Error bounds on the number of promoted electrons in H₂SiS

H₂SiS is planar (yz), with Si–S in that order along the twofold axis z. It has Si–H = 1.49 Å, Si–S = 1.96 Å and ∠HSiS = 125°. Ĥ is the Coulomb Hamiltonian of 10 electrons (22 more are frozen) in 9 orbitals: 8a₁² 3b₂² 9a₁² 3b₁² 4b₂² of Hartree–Fock (RHF) in cc-pVDZ, and the 4 virtual combinations closest to the STO-3G space. Its rounded integrals define a finite-basis problem, not the continuum one. Energies are in mEh, with totals counted from E(RHF) = −687.626 Eh. The Fock levels are 8a₁ −692 (46% on Si), 3b₂ −531 (58% on H), 9a₁ −464 (65% on S), 3b₁ −373 (75% on S), 4b₂ −357 (90% on S), 4b₁ 130 (75% on Si), 10a₁ 290 (43% on Si), 5b₂ 467 (61% on Si) and 11a₁ 516 (61% on Si). Percentages are uncertified weights of orbitals on sets of like atoms and, below, of vectors in excitations i → a of the RHF determinant (only the largest are listed).

ψ is the lowest of 1408 ¹A₁ states (in C₂v), and A is the number of promoted electrons, the total occupation of the orbitals that RHF leaves empty. Operators are projected on these states. Enclose ⟨A⟩ in ψ from the means E, a and standard deviations σ, Δ of Ĥ, A in trial states φ: the normalized Møller–Plesset wavefunctions through a given order. A sharp floor under the second level may be used. Bounds are rounded outwards. Widths are taken from the printed bounds; other table entries, intermediate steps and diagnostics use unrounded values.

As an exception, ratios quoted in the text come from the printed numbers. Bounds on sin θ are rounded up, and the worst-case cos θ down.

The one-electron matrix of A has the rounded eigenvalues 0 (×5), 1 (×4). Filling the unrounded ones from either end with 5 pairs gives A₋ = 0 ≤ A ≤ A₊ = 8. The determinant is an eigenstate of A, with Δ = 0, and its σ² = 263² is 11% 8a₁ 3b₂ → 10a₁ 5b₂, 9.0% 9a₁ 3b₁ → 4b₁ 10a₁ and 8.1% 3b₁² → 4b₁². The second ¹A₁ level (82% 3b₁ → 4b₁), rounded down, is β = 215. A verified Cholesky factorization of Ĥ − β plus a rank-one term proves that only ψ lies below it (this step needs the whole matrix, and is not timed below).

Write ψ = φ cos θ + χ sin θ, with χ ⊥ φ. Any admixture of levels above β adds to the spread of φ's energy, so (Temple, Eckart) tan θ ≤ σ/(β − E), which for order 1 is 102.6/(215 + 50.5): at worst, sin θ = 0.3605 and cos θ = 0.9327. If B ⪰ 0 has mean b in φ, Cauchy–Schwarz gives ⟨B⟩ ≥ ⟨ψ|B|φ⟩²/b ≥ (b cos θ − Δ sin θ)²/b for a positive bracket (Weinhold). Here a = 0.056 and Δ = 0.3288. For B = A the bracket is 0.056×0.9327 − 0.3288×0.3605 = −0.066, which adds nothing to A₋. For B = 8 − A the bracket is 7.944×0.9327 − 0.3288×0.3605 = 7.291, so ⟨A⟩ ≤ 8 − 7.291²/7.944 ≈ 1.31.

The same steps for each trial state, with the milliseconds taken to find it, give:
φ | dimension | ms | E | σ | a | Δ | sin θ ≤ | lower | upper
RHF | 1 | <0.1 | 0.0 | 263 | 0.000 | 0 | 0.775 | A₋ | 4.81
order 1 | 73 | 4 | −50.5 | 103 | 0.056 | 0.329 | 0.361 | A₋ | 1.31
order 2 | 737 | 7 | −57.3 | 46.7 | 0.084 | 0.404 | 0.169 | A₋ | 0.45
order 3 | 1357 | 11 | −58.5 | 24.4 | 0.101 | 0.442 | 0.0889 | 0.03 | 0.25
order 4 | 1408 | 14 | −58.8 | 13.4 | 0.107 | 0.455 | 0.0489 | 0.06 | 0.18
order 6 | 1408 | 20 | −58.9 | 4.54 | 0.111 | 0.465 | 0.0166 | 0.096 | 0.129
order 8 | 1408 | 23 | −58.9 | 1.74 | 0.112 | 0.467 | 0.00637 | 0.106 | 0.119

Every other configuration has A ≥ 1, so the RHF determinant has a weight of at least 0.881 in ψ. The width at order 8 is 12% of 0.113, the distance from RHF's 0 to the uncertified true 0.113.

Diagonalization (uncertified) gives E₀ = −58.91 and ⟨A⟩ = 0.1125, and locates the slack. For some of the trial states, the table compares the bound on sin θ that an exact E₀ would allow with the true value, and then shows what the error χ is made of and how much it changes ⟨A⟩:
φ | E − E₀ | Eckart's √((E − E₀)/(β − E₀)) | true sin θ | χ | cosine of χ and (A − a)φ | linear term, sin 2θ ⟨χ, Aφ⟩ | ⟨A⟩ − a
order 1 | 8.4 | 0.18 | 0.10 | 46% doubles | 0.57 | 0.038 | 0.057
order 2 | 1.6 | 0.077 | 0.045 | 51% doubles | 0.67 | 0.025 | 0.029
order 3 | 0.39 | 0.038 | 0.023 | 39% singles | 0.51 | 0.010 | 0.011
order 4 | 0.10 | 0.020 | 0.011 | 37% doubles | 0.52 | 0.0054 | 0.0057
order 6 | 0.0085 | 0.0056 | 0.0029 | 34% doubles | 0.44 | 0.0012 | 0.0012

At order 2, the bound on sin θ is 3.8 times the truth: it allows for an error only 274 above E₀, while the root-mean-square excitation is 1030.

With order 8's sin θ ≤ 0.00637, other observables are bounded too:
observable | range | RHF | a | Δ | lower | upper
quadrupole moment Θ_xx, ½Σq(3x² − r²) over all charges q, about the centre of nuclear charge (in ea₀²) | [−24.3, 24] | 1.26 | 1.08 | 5.80 | 1.00 | 1.16
dipole moment μ_z, Σqz over all charges q, about the centre of nuclear charge (in D) | [−31.4, 55] | −3.43 | −2.74 | 7.27 | −2.83 | −2.64

Varying Si–S, with new orbitals, order 8 gives:
Si–S | β − E | σ | sin θ ≤ | range | a | Δ | lower | upper
1.70 Å | 353 | 0.397 | 0.00113 | [0, 8] | 0.0858 | 0.411 | 0.0848 | 0.0867
1.96 Å | 274 | 1.74 | 0.00637 | [0, 8] | 0.112 | 0.467 | 0.106 | 0.119
2.30 Å | 190 | 16.0 | 0.0841 | [0, 8] | 0.17 | 0.562 | 0.08 | 0.33
2.60 Å | 129 | 29.9 | 0.227 | [0, 8] | 0.26 | 0.646 | 0.04 | 0.94
3.10 Å | 53 | 13.8 | 0.253 | [0, 8] | 0.18 | 0.577 | A₋ | 0.97